Stretching zero-point energy of chloro(methyl)silane

Consider the 7 bonds of chloro(methyl)silane (SMILES C[SiH2]Cl), leaving out all other motion: 1 is Si–Cl (2.089 Å, a = 1.49 Å⁻¹); 2 is C–Si (1.874 Å, a = 1.51 Å⁻¹); 3 and 4 are Si–H (1.489 Å, a = 1.48 Å⁻¹); 5 and 6 are C–H (1.101 Å, a = 1.93 Å⁻¹); 7 is C–H (1.103 Å, a = 1.93 Å⁻¹). With Δrᵢ a bond's extension and aᵢ its Morse parameter, let xᵢ = aᵢΔrᵢ ∈ ℝ, pᵢ = −i∂/∂xᵢ and yᵢ = 1 − exp(−xᵢ). Wilson's kinetic matrix and B3LYP/def2-SVP force constants, rounded and without couplings under 0.4%, give symmetric matrices g and f. In cm⁻¹, H = p·gp + y·fy, with

p·gp = 2.41p₁² + 4.58p₂² + 38(p₃² + p₄²) + 67.5(p₅² + p₆² + p₇²) − 0.92p₁p₂ − 0.81(p₁p₃ + p₁p₄) − 0.97(p₂p₃ + p₂p₄) − 2.9(p₂p₅ + p₂p₆) − 2.8p₂p₇ − 0.87p₃p₄ − 3.3(p₅p₆ + p₅p₇ + p₆p₇),
y·fy = 31600y₁² + 32600y₂² + 33100(y₃² + y₄²) + 36000(y₅² + y₆²) + 35600y₇² + 1800y₁y₂ + 1000(y₁y₃ + y₁y₄) + 810(y₂y₃ + y₂y₄) + 320(y₂y₅ + y₂y₆) + 430y₂y₇ + 680y₃y₄.

Bound its lowest eigenvalue E. All claims are about this model, not about experiment.

Bounds, including any figure marked "at least", are rounded outwards (lower ones down, upper ones up); within lower bounds, ε and d·η/2 are rounded up, and the bonds' energies down. The percentages below come from the printed numbers.

Uncoupled, each bond would be a Morse oscillator with energy √(gᵢᵢfᵢᵢ) − gᵢᵢ/4, in all 275.361 + 385.259 + 2·1112.017 + 2·1541.971 + 1533.286 = 7501.882. Since |2gᵢⱼpᵢpⱼ| ≤ ε(gᵢᵢpᵢ² + gⱼⱼpⱼ²) for ε = |gᵢⱼ|/√(gᵢᵢgⱼⱼ), and likewise for f, paying for the cross terms leaves the shares (0.775, 0.541, 0.908, 0.908, 0.867, 0.867, 0.87) of the gᵢᵢ and (0.939, 0.928, 0.96, 0.96, 0.995, 0.995, 0.993) of the fᵢᵢ. So E ≥ 234.94 + 273.16 + 2·1038.46 + 2·1433.22 + 1426.14 = 6877.6, and with one quantum in bond 1 the next level is at least 7344.7.

Completing a square with any vector field F(x) gives p·gp ≥ div F − F·g⁻¹F. Take F = N(y − η) for a matrix N with diagonal d, so that div F = Σdᵢ(1 − yᵢ), and put η = f⁻¹d/2. What remains is a quadratic form, and

E ≥ tr N − d·η/2 whenever f − Nᵀg⁻¹N ⪰ 0.

For N = diag(235.1, 260.5, 1098.6, 1098.6, 1479.9, 1479.9, 1473.3) that matrix has the pivots 8100, 16700, 1090, 1030, 2880, 2140, 8.24, and E ≥ 7125.9 − 64.36. The choice N = √(gf) makes the matrix vanish. Its trace is half the sum of the harmonic frequencies 542.1, 767.4, 2240.8, 2244.2, 3035.4, 3144.5, 3155.6, which before their rounding is at least 7564.945. It has d = (274.00, 381.97, 1121.29, 1121.29, 1558.36, 1558.36, 1549.68) and η = (0.00367, 0.00499, 0.0167, 0.0167, 0.0216, 0.0216, 0.0217), whose unrounded values give d·η/2 ≤ 70.661.

From above, take the product of exp(−bᵢ(1 − mᵢ)xᵢ + bᵢyᵢ), with b = (114.5, 84.37, 29.51, 29.51, 23.09, 23.09, 22.97) and means ⟨y⟩ = m = (0.0037, 0.00505, 0.0167, 0.0167, 0.0216, 0.0216, 0.0217). Its energy is 3715.67 (kinetic) + 3716.17 (variances) + 70.68 (m·fm). Ritz's method multiplies it by polynomials in y. Each distance below is to the best opposite bound, 7494.284 or 7494.310, relative to the anharmonic correction 70.661.

method | bound | distance | time
N diagonal | ≥ 7061.54 | 612% | 30 ms
N on bonds that meet (31 entries) | ≥ 7493.34 | 1.4% | 50 ms
N full (49 entries) | ≥ 7494.284 | 0.037% | 20 ms
degree 0 (1 function) | ≤ 7502.6 | 12% | 40 ms
degree 2 (36 functions) | ≤ 7494.47 | 0.26% | 50 ms
degree 4 (330 functions) | ≤ 7494.312 | 0.040% | 70 ms
degree 6 (1716 functions) | ≤ 7494.310 | 0.037% | 100 ms

Temple's inequality cannot start, since 7344.7 is 150 below the trial energy. So 7494.284 ≤ E ≤ 7494.310 for chloro(methyl)silane, and the uncoupled value is too high by at least 7.5.

Forcing some entries of N to zero, and maximizing its trace again, shows what the 5 kinds of pair with the largest |NᵢⱼNⱼᵢ| are worth; the loss is the fall in the lower bound. Couplings are relative to the geometric mean of the diagonal, and the correlation of the y's is the Ritz state's.

pairs | bonds | in g | in f | correlation | loss
(2,5) (2,6) | C–Si, C–H | −0.082 | 0.005 | −0.036 | 85
(2,7) | C–Si, C–H | −0.080 | 0.006 | −0.035 | 55
(5,6) | C–H, C–H | −0.024 | 0 | −0.012 | 38
(5,7) (6,7) | C–H, C–H | −0.024 | 0 | −0.012 | 53
(1,2) | Si–Cl, C–Si | −0.138 | 0.028 | −0.084 | 37

For other masses, recalculate the full N, and the Ritz value at degree 6 with b and m adapted to the new g. A deuteron on bond 3 makes g₃₃ = 19.69 and 7184.104 ≤ E ≤ 7184.130. A deuteron on bond 5 makes g₅₅ = 36.37 and 7086.301 ≤ E ≤ 7086.330. A deuteron on bond 7 makes g₇₇ = 36.37 and 7088.655 ≤ E ≤ 7088.684. In this model deuterium therefore prefers bond 5 (C–H), by at least 2.3 cm⁻¹.

Gaps and ratios use the printed bounds unless stated. Intermediate decimals and uncertified values are each rounded from full precision. The final lower bound is that of the full N, kept to eight decimals.